The one-dimensional soft-Coulomb model of He₂²⁺

Two electrons on a continuous line repel by w(r) = 1/√(r² + 1), in atomic units. Fixed nuclei of charges 2 and 2 at x = −2.5 and 2.5 attract each with v(x) = −2/√((x + 2.5)² + 1) − 2/√((x − 2.5)² + 1). E is the lowest triplet. Nuclear repulsion is not included.

Bounds, including those on v, orbital energies and Onsager's cost, are rounded outwards (lower ones down, upper ones up). Tabulated gaps come from the printed numbers.

Cutting the line at ±8 with Neumann conditions can only lower E, and v ≥ −0.548 outside. With one or two electrons out there, their repulsion dropped and the rest bounded as below, the energy is at least −1.913 − 0.548 = −2.461 or −2 × 0.548 = −1.096. So a lower bound for |x| < 8 holds on the whole line, up to −2.461.

At the nuclei, v(2.5) = −2/√26 − 2 = −2.392. Inside the cuts, orbitals 1 to 4 have energies of at least −1.913, −1.875, −1.312, −1.060. Dropping w gives E ≥ −1.913 − 1.875 = −3.788.

Onsager: w is positive definite, so the two electrons with countercharges 0.8 and 0.8 at −2.5 and 2.5 have energy ≥ 0, self-terms included. In place of their repulsion, v becomes −1.2/√((x + 2.5)² + 1) − 1.2/√((x − 2.5)² + 1), at a cost of ½(2 + 0.8² + 0.8²)w(0) + 0.64w(5) ≤ 1.766. The new levels inside the cuts give E ≥ −1.107 − 1.047 − 1.766 = −3.920, worse than dropping w.

A preliminary trial state gives E ≤ −3.56. Bazley's inequality w ≥ P[P(w + c)⁻¹P]⁻¹P − c holds for any projection P and shift c > 0. If P keeps the orbital products with energy under the cutoff −3.56 + c, all others stay at or above −3.56, and a finite matrix gives the bound. For the orbitals (1,2) alone, ⟨w⟩ ≈ 0.487 − 0.260 ≈ 0.227 would become 1/1.931 − 0.3 ≈ 0.218 at c = 0.3. The cutoff −3.26 keeps one triplet and gives −3.569. The final trial state's main configurations in the first eight orbitals have these uncertified weights.
orbitals | energy | in that matrix's lowest state | in the final trial state
(1,2) | −1.913 − 1.875 = −3.788 | 1.0000 | 0.9913
(2,3) | −1.875 − 1.312 = −3.187 | left out | 0.0074
(1,4) | −1.913 − 1.060 = −2.973 | left out | 0.0012
all others | – | under 0.0005 | 0.0001

Rayleigh–Ritz with walls at ±8 gives upper bounds, and gaps are relative to w's effect, 0.221.
c | cutoff | Neumann states | lower | upper | gap
0.3 | −3.26 | 1 | −3.5689 | −3.5607 | 3.7%
0.7 | −2.86 | 5 | −3.56750 | −3.56720 | 0.14%
1.5 | −2.06 | 15 | −3.567405 | −3.567363 | 0.019%
3 | −0.56 | 43 | −3.5673980 | −3.5673895 | 0.0038%
So −3.5673980 ≤ E ≤ −3.5673895. Even without w, the enclosures of the orbital energies would leave a gap of 3.2×10⁻⁶. The trial state has ⟨w⟩ ≈ 0.214 and largest natural occupations 1.000, 1.000, under 0.001, under 0.001, with 1.00 and 1.00 electrons nearest to x = −2.5 and 2.5.

Moving the two nuclei gives:
distance | nuclear repulsion | that plus E
4 | 4w(4) = 0.9701 | [−2.74392, −2.74391]
4.5 | 4w(4.5) = 0.8677 | [−2.76573, −2.76572]
5 | 4w(5) = 0.78446454 | [−2.7829335, −2.7829249]
5.5 | 4w(5.5) = 0.7155 | [−2.79732, −2.79731]
6.5 | 4w(6.5) = 0.6082 | [−2.82048, −2.82047]
The total falls at each step outwards.